A four-state model of the double occupancy of C2 in cyclopentadienethione, bounded by hand

Cyclopentadienethione, C₅H₄S, is the planar ring C(S)–CH–CH–CH–CH, numbered 1 to 5 in that order, with S6 on C1. The ring atoms lie on a circle in the yz plane, with z pointing from its centre to C1 and numbers increasing from +z towards +y, and outside bonds are radial. Its bonds, and their symmetric copies, are C1–C2 = 1.48, C2–C3 = 1.36, C3–C4 = 1.48, C1–S6 = 1.63 and C–H = 1.09 Å. Take the Coulomb Hamiltonian Ĥ of 6 π electrons (44 more are frozen) in 6 orbitals: π₁² π₂² π₃² of Hartree–Fock (RHF) in cc-pVDZ, and the 3 virtual π combinations closest to the STO-3G space. A is the double occupancy of C2, n↑n↓ in its atomic π orbital, averaged over its C₂v images. Atomic orbitals are the valence STO-3G functions, projected on the active orbitals and Löwdin-orthogonalized.

Keep only the RHF determinant Φ and the normalized parts π₂² → π₄² of ĤΦ, π₃ → π₆ of AΦ and π₁ π₃ → π₄ π₆ of ĤΦ. In that order, rounding defines a finite model. With rows separated by semicolons, the energy above Φ's, in 0.01 Eh, is
H = [0, 8, 0, 9; 8, 47, 0, 0; 0, 0, 48, −4; 9, 0, −4, 89],
and A = 0.2745 + 0.01B, with
B = [0, 0, 18, 5; 0, 7, 0, 0; 18, 0, −3, 4; 5, 0, 4, −5].
Enclose ⟨B⟩ in the lowest eigenvector ψ of H, whose eigenvalue is E₀. Bounds are rounded outwards.

The bounds on s² and 2sΔ, and the second proof's energy U, are rounded up before they are used. Widths and the percentage come from the printed numbers.

Without its first row and column, H has Gershgorin discs that start at 47, 48 − 4 = 44 and 89 − 4 = 85. By interlacing, its second eigenvalue is at least β = 44. The discs of B give −25 ≤ B ≤ 23. A trial vector with mean energy U and variance σ² is within an angle of ψ whose sine s obeys s² ≤ σ²/(σ² + (β − U)²). If B has mean b and variance Δ² in it, splitting ψ along and across it gives b − 2sΔ − s²(b + 25) ≤ ⟨B⟩ ≤ b + 2sΔ + s²(23 − b).

Φ itself has U = b = 0, σ² = 8² + 9² = 145 and Δ² = 18² + 5² = 349. So s² ≤ 145/(145 + 44²) ≈ 0.0697, 2sΔ ≤ 9.87, and ⟨B⟩ lies in [−12, 12].

First-order perturbation theory gives (1, −8/47, 0/48, −9/89), and 20 times that rounds to v = (20, −3, 0, −2). Then v·v = 413, Hv = (−42, 19, 8, 2) and Bv = (−10, −21, 352, 110), so U = −901/413 ≈ −2.181598, σ² = 2193/413 − U² ≈ 0.55056, b = −357/413 ≈ −0.864 and Δ² = 136545/413 − b² ≈ 329.9. So s² ≤ 0.55056/(0.55056 + 46.182²) ≈ 0.000259, 2sΔ ≤ 0.585, and ⟨B⟩ lies in [−1.5, −0.2].

Correcting each entry but the first by its residual over H_ii − U gives (20, −3 − 12.5/49.2, −8/50.2, −2 + 2.4/91.2), and 5 times that rounds to v = (100, −16, −1, −10). Then v·v = 10357, Hv = (−218, 48, −8, 14) and Bv = (−68, −112, 1763, 546), so U = −22700/10357 ≈ −2.1917544, σ² = 50088/10357 − U² ≈ 0.032362, b = −12231/10357 ≈ −1.181 and Δ² = 3423453/10357 − b² ≈ 329.2. So s² ≤ 0.032362/(0.032362 + 46.192²) ≈ 1.52×10⁻⁵, 2sΔ ≤ 0.142, and ⟨B⟩ lies in [−1.33, −1.03].

A second proof needs no gap. If H + λB − L is positive, its mean in ψ gives λ⟨B⟩ ≥ L − E₀ ≥ L − U, with U = −2.19175 from the last v. Each L is just under the lowest eigenvalue of H + λB, found numerically, at the best of 12 round λ of each sign. For λ = 0.01 and L = −2.20395 that matrix is [2.20395, 8, 0.18, 9.05; 8, 49.27395, 0, 0; 0.18, 0, 50.17395, −3.96; 9.05, 0, −3.96, 91.15395]. Eliminating from the last row up, exactly but shown rounded, leaves [1.305443, 8, 0.573159; 8, 49.27395, 0; 0.573159, 0, 50.001916], then [1.298873, 8; 8, 49.27395], and finally 1.298873 − 8²/49.27395 ≈ 1×10⁻⁵. All pivots are positive, so ⟨B⟩ ≥ (−2.20395 + 2.19175)/0.01 = −1.22.

For λ = −0.01 and L = −2.18209 that matrix is [2.18209, 8, −0.18, 8.95; 8, 49.11209, 0, 0; −0.18, 0, 50.21209, −4.04; 8.95, 0, −4.04, 91.23209]. Eliminating from the last row up, exactly but shown rounded, leaves [1.304082, 8, 0.21633; 8, 49.11209, 0; 0.21633, 0, 50.033188], then [1.303147, 8; 8, 49.11209], and finally 1.303147 − 8²/49.11209 ≈ 5×10⁻⁶. All pivots are positive, so ⟨B⟩ ≤ (−2.18209 + 2.19175)/(−0.01) = −0.966.

The second proof's interval is 1.2 times narrower than the first proof's best. Together they put ⟨B⟩ in [−1.22, −1.03], and this model's ⟨A⟩ in [0.2623, 0.2642]. Diagonalization (uncertified) gives E₀ = −2.19236, a second eigenvalue of 47.6 against β = 44, and ⟨B⟩ = −1.093, of whose size the width is 17%. With all ¹A₁ states of these orbitals, ⟨A⟩ would be 0.185; the bounds cover neither the truncation nor the rounding.